Weighted clusters for a compass–Heisenberg-type model on the ruby lattice, K = (1, 1, 1), J = 0.5

Spins 1/2 with Pauli matrices σ = (X, Y, Z) sit on the infinite ruby lattice (3.4.6.4). Its 2D cell has six sites (A1 to A6), and A4(1,0) is A4 shifted by (1,0) cells. Each cell's twelve bonds form three symmetry classes:
class 1, K₁ = 1: x-bonds A1–A2, A1–A6, A2–A6, A3–A4, A3–A5, A4–A5 (making triangles)
class 2, K₂ = 1: y-bonds A1–A3, A2–A4(1,0), A5–A6(0,−1) (making dimers)
class 3, K₃ = 1: x-bonds A1–A4(0,1), A2–A5, A3–A6(−1,0) (making dimers)
H = Σ K σᵞᵢσᵞⱼ + J Σ σᵢ·σⱼ counts each bond once, with J = 0.5. Here γ is the bond's own axis. Bound the ground-state energy per site, e.

Bounds are rounded outwards (lower ones down, upper ones up). Unless stated otherwise, gaps and percentages come from the printed numbers.

Let k₁, k₂, k₃ be the means of ⟨σᵞσᵞ⟩ over each class and c₁, c₂, c₃ those of ⟨σ·σ⟩ over each class. Then e = k₁ + 0.5 k₂ + 0.5 k₃ + 0.5 c₁ + 0.25 c₂ + 0.25 c₃. One bond is diagonal in Bell states, with levels −2.5, −0.5, 1.5, 1.5. Term by term, e ≥ −2 × 2.5 = −5.0000.

Any state bounds e from above. These repeat a unit along the given cell vectors, perhaps with commuting or disjoint gates on top, so that interval arithmetic can evaluate them on the infinite lattice.
optimized unit | repeated by | e ≤
18 unentangled spins | (1,1) (1,−2) | −1.5416
18 spins with 36 commuting gates exp(−iθSᶻSᶻ), one a bond, in local axes | (1,1) (1,−2) | −1.8631
one 12-site cluster | (1,0) (1,−2) | −1.7792
one 15-site and one 3-site cluster joined by three 4-site and two 3-site gates | (1,1) (1,−2) | −1.9061

For Anderson's cluster bound, spread one cell's total couplings, 6 for k₁, 3 for k₂, 3 for k₃, 3 for c₁, 1.5 for c₂ and 1.5 for c₃, over the matching terms in a cluster, to make an operator W. Averaged over its symmetry copies, ⟨W⟩ = 6e in the ground state, so e ≥ λ/6 for its lowest eigenvalue λ. The weights can be tuned, and other terms added with weights that cancel over equivalent places, since neither changes that average. These are five of 37 clusters tried with tuned weights, each the best trade-off of bound and simplicity in its size range, except III, picked as a weaker contrast:
I, A1 with its four neighbours and one further site: A1, A2, A6, A4(0,1), A3, A5(0,1)
II, a hexagon with two of its twelve neighbours: A1, A3, A6(−1,0), A5(−1,1), A2(−1,1), A4(0,1), A1(−1,1), A6(−1,1)
III, a class-3 bond with four of its six neighbours and four further sites: A1, A4(0,1), A2, A3(0,1), A3, A2(−1,1), A5, A6(−1,1), A4, A1(−1,1)
IV, a hexagon with five of its twelve neighbours: A1, A3, A6(−1,0), A5(−1,1), A2(−1,1), A4(0,1), A1(−1,1), A6(−1,1), A3(−1,1), A3(0,1), A4(−1,1)
V, a hexagon with six of its twelve neighbours: A1, A3, A6(−1,0), A5(−1,1), A2(−1,1), A4(0,1), A1(−1,1), A6(−1,1), A3(−1,1), A3(0,1), A4(−1,1), A5(0,1)

The table has certified lower bounds on e, with the number of free weights in brackets. The gap is from a row's best bound to the best trial state's energy, relative to that energy's magnitude, 1.9061.
cluster | sites | bonds by class | equal weights | tuned weights | added pair terms | added four-site terms | gap | seconds
I | 6 | 4+2+1 | −2.4781 | −2.2169 (8) | −2.1835 (25) | −2.1718 (52) | 14% | 0.3
II | 8 | 3+3+3 | −2.4121 | −2.1637 (12) | −2.1155 (48) | not run | 11% | 0.8
III | 10 | 8+2+3 | −2.5271 | −2.2898 (8) | −2.2621 (22) | not run | 19% | 0.7
IV | 11 | 7+4+4 | −2.3270 | −2.1174 (24) | −2.0838 (126) | not run | 9.3% | 43
V | 12 | 9+4+4 | −2.2486 | −2.0939 (28) | not run | not run | 9.9% | 5
On IV, tuned weights close 50% of the gap from −2.3270 and added pair terms 8.0%. The 8 sites of II beat the 10 of III by 0.1466.

Number the sites of II from 1 to 8. Each row's terms share its weight evenly.
for | terms | equal weight | mean in a ground state of that W | tuned weight
k₁ | 5–7 | 2 | 0.000 | 2
k₁ | 5–8 | 2 | 0.000 | 2
k₁ | 7–8 | 2 | −1.000 | 2
k₂ | 1–2 | 1 | −0.655 | 0.22
k₂ | 3–4 | 1 | −0.655 | 0.57
k₂ | 5–6 | 1 | −0.655 | 2.21
k₃ | 1–6 | 1 | −0.655 | 0.88
k₃ | 2–3 | 1 | −0.655 | 0.33
k₃ | 4–5 | 1 | −0.655 | 1.79
c₁ | 5–7 | 1 | 0.000 | 1.28
c₁ | 5–8 | 1 | 0.000 | 1.28
c₁ | 7–8 | 1 | −3.000 | 0.44
c₂ | 1–2 | 0.5 | −1.847 | 0.04
c₂ | 3–4 | 0.5 | −1.847 | 0.24
c₂ | 5–6 | 0.5 | −1.847 | 1.22
c₃ | 1–6 | 0.5 | −1.847 | 0.16
c₃ | 2–3 | 0.5 | −1.847 | 0.04
c₃ | 4–5 | 0.5 | −1.847 | 1.3
Equal weights let c₁ be −3.000 on 7–8 but 0.000 on the equivalent 5–8. Tuning gives these two terms the weights 0.44 and 1.3, and both means become −0.819 in a mixture of the tuned W's lowest states. With these rounded weights, interval Cholesky factorization proves W ≥ −12.9836, so e ≥ −2.1640. The table's −2.1637 comes from a separate certificate, with the weights tuned to seven decimals.

That optimum still tells apart operators that the lattice makes equivalent. Added terms equalize the sets (a), (b) and (c) in turn, each the best of up to four tried, using six of the 36 further free weights.
set | added terms | mean just before its turn | weight
(a) | Y₁Y₄ | −0.415 | −0.36
(a) | Y₂Y₅ | −0.292 | 0.81
(a) | Y₃Y₆ | −0.432 | −0.45
(b) | X₁X₄ | −0.486 | −0.61
(b) | X₂X₅ | −0.334 | 0.98
(b) | X₃X₆ | −0.474 | −0.37
(c) | Z₅Z₇ | −0.186 | 0.4
(c) | Z₅Z₈ | −0.186 | 0.39
(c) | Z₇Z₈ | −0.345 | −0.79
The 18 earlier weights are now 2.19, 2.18, 1.63, 0.34, 0.66, 2, 0.94, 0.29, 1.77, 1.09, 1.1, 0.81, 0.12, 0.02, 1.36, −0.01, 0.15, 1.36. With this rounding, W ≥ −12.7818, so e ≥ −2.1303, a gain of 0.0337. With unrounded weights, the three steps bring 33%, 32% and 35% of the gain. The table's −2.1155 comes from a separate certificate, with all 48 free weights tuned to seven decimals.

The best lower bound is the table's entry for IV with added pair terms, whose certificate isn't printed. So −2.0838 ≤ e ≤ −1.9061, which is 0.3645 to 0.5422 below the unentangled state's −1.5416. Diagonalizing 12 sites with periods (1,0) (1,−2) gives an uncertified −1.9316.
uncertified mean | optimum of cluster IV | best trial state | difference × coefficient in e
k₁ | −0.3005 | −0.2891 | 0.0114
k₂ | −0.5658 | −0.4661 | 0.0499
k₃ | −0.6461 | −0.6980 | −0.0260
c₁ | −0.7198 | −0.6014 | 0.0592
c₂ | −1.7186 | −1.5259 | 0.0482
c₃ | −1.5507 | −1.4111 | 0.0349
The last column adds up to 0.1776, which differs from cluster IV's gap of 0.1777 owing to rounding.

Retuning cluster IV, without added terms, at other values of J gives these bounds, beside some of its uncertified means:
J | e ≥ | c₁ | c₂ | c₃
−0.1 | −0.9459 | 0.16 | 0.11 | 0.003
0.1 | −1.1776 | −0.60 | −1.77 | −1.47
0.3 | −1.6399 | −0.73 | −1.73 | −1.54
0.7 | −2.6007 | −0.78 | −1.74 | −1.56
0.9 | −3.0870 | −0.78 | −1.74 | −1.56
1.3 | −4.0646 | −0.79 | −1.75 | −1.56
Used as a trial state at another J, the original ground state has energy e + (c₁ + 0.5 c₂ + 0.5 c₃)(J − 0.5), which can't be below that row's bound. Since e ≤ −1.9061, J = 1.3 gives c₁ + 0.5 c₂ + 0.5 c₃ ≥ (−4.0646 + 1.9061)/0.8 ≥ −2.699 and J = 0.1 gives c₁ + 0.5 c₂ + 0.5 c₃ ≤ (−1.1776 + 1.9061)/(−0.4) ≤ −1.821.